Lehmann's bounds on two ¹A′ levels of LiHeH⁴⁺ (triangle with sides R and 3R/2 at 60°, R = 1.25 bohr)

Two electrons move in the continuum around fixed nuclei: H is a distance R from Li and He is 3R/2 from it, at an angle of 60°, where R = 1.25. In atomic units Ĥ = h₁ + h₂ + 1/r₁₂, with h = −∇²/2 − 1/r_H − 3/r_Li − 2/r_He. Energies omit the nuclear repulsion, 3/1.25 + 2/1.654 + 6/1.875 ≈ 6.809. The point group is Cs, with H at (0.91, 0, 0), Li at (−0.10, −0.75, 0) and He at (−0.31, 1.12, 0). In the sector ¹A′ (totally symmetric), the levels are E₀ ≤ E₁ ≤ …, with each multiplet counted once. Enclose the lowest few together.

Energy bounds are rounded outwards (lower ones and ρ down, upper ones up), and certified gaps are rounded up. The height above E₀ and its percentage come from the printed bounds.

The states of h below −0.86 are counted by the eigenvalues above 1 of its Birman–Schwinger kernel. Expanding that in 1950 Sturmians, with a bound on the rest, shows that eigenvalue number 30 is at most 0.976, so there are only 29: 19×a′ + 10×a″. Gaussian orbitals |i⟩ approximate those, and 7×a′ + 3×a″ more allow for correlation. Bounds on their residuals prove h ≥ Σ eᵢ|i⟩⟨i| − 0.86(1 − P), where P projects on all 39. These are the main ones used below, with their radius about the centre of charge, their mean inverse distance from each kind of centre (which shows where they sit) and their e:

orbital | √⟨r²⟩ | ⟨1/r_H⟩ | ⟨1/r_Li⟩ | ⟨1/r_He⟩ | e
1a′ | 0.905 | 0.84 | 2.95 | 0.56 | −6.411
2a′ | 1.25 | 0.73 | 0.71 | 1.88 | −4.282
3a′ | 1.33 | 1.42 | 0.87 | 0.75 | −3.266
4a′ | 1.6 | 0.63 | 0.89 | 0.86 | −2.511
5a′ | 2.0 | 0.52 | 0.85 | 0.44 | −2.347
6a′ | 2.0 | 0.65 | 0.60 | 0.65 | −2.017

Without repulsion a configuration has its bare energy, the sum of its e. A state with an electron outside P is only known to lie above −6.411 − 0.86 = −7.271, a ceiling on every bound from these orbitals. Bazley's projection restores part of the repulsion: by Cauchy–Schwarz, 1/r₁₂ is at least the operator that is (Q r₁₂ Q)⁻¹ on a set Q of configurations and 0 elsewhere, so that replacement lowers every level.

Alone in Q, a configuration is lifted by 1/⟨r₁₂⟩, which is less than its true ⟨1/r₁₂⟩, while the others stay at their bare energies. The lowest few are:

sector | configuration | bare | ⟨r₁₂⟩ | bare + 1/⟨r₁₂⟩ | ⟨1/r₁₂⟩
¹A′ | (1a′)² | −6.411 − 6.411 = −12.822 | 0.7463 | −11.48 | 1.84
¹A′ | 1a′ 2a′ | −6.411 − 4.282 = −10.693 | 1.740 | −10.12 | 0.723
¹A′ | 1a′ 3a′ | −6.411 − 3.266 = −9.677 | 1.447 | −8.99 | 0.909
¹A′ | 1a′ 4a′ | −6.411 − 2.511 = −8.922 | 1.537 | −8.27 | 0.917
¹A′ | 1a′ 5a′ | −6.411 − 2.347 = −8.758 | 1.743 | −8.18 | 0.798
¹A′ | (2a′)² | −4.282 − 4.282 = −8.564 | 1.156 | −7.70 | 1.19
¹A′ | 1a′ 6a′ | −6.411 − 2.017 = −8.428 | 2.160 | −7.97 | 0.610

That projection supplies a ρ ≤ Eₙ. Take the lowest n Ritz functions ψ of K correlated Gaussians, with upper bounds λ and residuals r = (Ĥ − λ)ψ. If their matrix of (Ĥ − x)(Ĥ − ρ) has k negative eigenvalues, then at least k levels lie between x and ρ, so Eₙ₋ₖ > x. That is Lehmann's bound. Even with half its kinetic energy, h is certified to stay above −12. So with T the electrons' kinetic energy and any s > 0, Ĥ + c ≥ (T + s)/2 for c = 24 + s/2. Dividing the product by Ĥ + c gives a weighted bound, in which (ρ + c)μ takes the place of ‖r‖² when x is near λ, for a certified μ ≥ 2⟨r|(T + s)⁻¹|r⟩. For comparison, "one by one" estimates the gap from applying that to single functions from the top down, each taking as its ρ the better of the result for the level above and Bazley's bound on it.

¹A′ has 26·27/2 (a′⊗a′) + 13·14/2 (a″⊗a″) = 442 configurations. With Q made from the lowest orbitals:

orbitals | size of Q | E₀ ≥ | E₁ ≥ | E₂ ≥
1 | 1 | −11.483 | −10.693 | −9.677
2 | 3 | −11.465 | −10.090 | −9.677
3 | 6 | −11.453 | −10.085 | −8.954
4 | 7 | −11.451 | −10.084 | −8.954
6 | 16 | −11.417 | −10.064 | −8.952
9 | 31 | −11.410 | −10.054 | −8.941
13 | 55 | −11.407 | −10.054 | −8.924
29 | 245 | −11.394 | −10.047 | −8.914
34 | 342 | −11.352 | −10.036 | −8.901
39 | 442 | −11.278 | −10.018 | −8.867

Take n = 2, ρ = −8.867, s = 5 and c = 26.5. In brackets is each Ritz value's gap to its weighted lower bound, with both rounded outwards:

K | λ₀ | λ₁ | seconds
8 | −11.054 (1.256) | −9.892 (2.211) | 0.4
16 | −11.127 (0.247) | −9.947 (0.959) | 0.8
32 | −11.139 (0.061) | −9.975 (0.192) | 1.7
64 | −11.142 (0.011) | −9.980 (0.029) | 4.7
128 | −11.1426 (0.0014) | −9.9809 (0.0040) | 15
256 | −11.14272 (0.00016) | −9.98107 (0.00049) | 52

At K = 256, the certified gaps compare with the estimates from the matrix's diagonal alone:

level | ‖r‖²/(ρ − λ) | unweighted gap | μ(ρ + c)/(ρ − λ) | weighted gap | one by one
E₀ | 0.454/2.27572 ≈ 0.20 | 0.21 | 1.89×10⁻⁵·17.633/2.27572 ≈ 0.00015 | 0.00016 | 0.00027
E₁ | 0.530/1.11407 ≈ 0.48 | 0.48 | 3.06×10⁻⁵·17.633/1.11407 ≈ 0.00048 | 0.00049 | 0.00048

level | leading configurations (uncertified) | best enclosure | height above E₀
E₀ | (1a′)² 94% | [−11.14288, −11.14272] | —
E₁ | 1a′ 2a′ 93% | [−9.98156, −9.98107] | [1.16116, 1.16181] (±0.028%)